Particular solutions in a notched heptagon

The vertices are A(0, 0), B(3, 0), C(5, 1), D(4, 3), E(4, 4), F(1, 4) and G(0, 2), anticlockwise. Enclose the lowest eigenvalues of the continuum −∇² with hard walls.

Bounds are rounded outwards (lower ones down, upper ones up), and the relative error ε is rounded up.

In polar coordinates about a corner, with θ = 0 on the next side and continuous across the polygon, write [ν] = J_ν(1.1r) sin νθ. If ν is a multiple of 180°/angle, this vanishes on both adjacent sides. The sum u of the terms below solves −∇²u = 1.1²u exactly, and is fitted to be small on the walls. Every fit starts from an accurate finite-element estimate of the level.

corner | angle | terms | r, θ at (2, 2) | value there
A | 90° | −1.12[2] | 2.828, 45.0° | −0.544
B | 153.43° | 1.03[1.173] − 0.38[2.346] − 1.26[3.519] | 2.236, 90.0° | 0.702
C | 90° | −0.62[2] | 3.162, 45.0° | −0.286
D | 206.57° | 1.06[0.871] − 2.55[1.743] − 1.8[2.614] − 2.31[3.486] | 2.236, 116.6° | 1.209
E | 90° | −3.82[2] | 2.828, 45.0° | −1.857
F | 116.57° | 1.48[1.544] + 1.04[3.088] | 2.236, 53.1° | 0.818
G | 153.43° | 1.54[1.173] − 0.9[2.346] | 2.000, 90.0° | 0.966

side | u at its midpoint, corner by corner | proved bound on its size along the side
AB | −0.0816 − 0.5838 + 0.0616 + 0.4829 + 0.1323 = 0.0114 | 0.018
BC | −0.0659 + 0.8968 − 0.4238 − 0.4020 = 0.0051 | 0.014
CD | 0.076 − 0.094 + 0.733 − 0.400 − 0.314 = 0.001 | 0.024
DE | 0.2331 − 0.2332 + 0.0498 − 0.0230 − 0.0106 = 0.0161 | 0.018
EF | 0.0180 + 0.3017 − 0.0781 − 0.7477 + 0.5174 = 0.0113 | 0.012
FG | −0.1724 + 0.0208 + 0.0560 + 0.8381 − 0.7328 = 0.0097 | 0.012
GA | −0.1171 + 0.0582 − 0.6457 + 0.4302 + 0.2836 = 0.0092 | 0.011

On the disc of radius 1.75 about (2, 2), the angular mean of u is 1.008 J₀(1.1r), whose square integrates to 1.008²π×1.75²(J₀² + J₁²), with J₀ = 0.267 and J₁ = 0.580 at the rim. So ‖u‖ ≥ 1.99. Then ε = (wall maximum)√area/‖u‖ ≤ 0.024√16/1.99 ≤ 0.049, and Moler–Payne puts a level between 1.1²/(1 ± ε), in [1.15, 1.28]. It is λ₁, since finite elements prove λ₂ ≥ 2.86. Longer sums, with the wavenumber refitted, give:

terms | relative error ε | lower | upper | time
16 | 0.0084 | 1.208 | 1.229 | 0.1 s
24 | 0.00088 | 1.2171 | 1.2194 | 0.2 s
32 | 0.00016 | 1.21806 | 1.21846 | 0.2 s
40 | 2.5×10⁻⁵ | 1.218232 | 1.218294 | 0.3 s
48 | 3.3×10⁻⁶ | 1.2182592 | 1.2182674 | 0.3 s

With one corner left out and all 32 terms placed at the others, ε is 0.055 without D (ν = 0.871), 0.031 without B (ν = 1.173), 0.023 without G (ν = 1.173), 0.012 without F (ν = 1.544), 0.00015 without E (ν = 2), 0.00014 without A (ν = 2) and 0.00013 without C (ν = 2).

Higher levels are enclosed in the same way, and numbered by finite-element bounds on their neighbours.

level | the one before ≤ | the next ≥ | ε, 48 terms | enclosure
2 | 1.22 | 3.16 | 3.6×10⁻⁵ | 2.88777 to 2.88799
3 | 2.89 | 5.10 | 4.8×10⁻⁶ | 3.197975 to 3.198007
4 | 3.20 | 5.36 | 2.5×10⁻⁵ | 5.18357 to 5.18384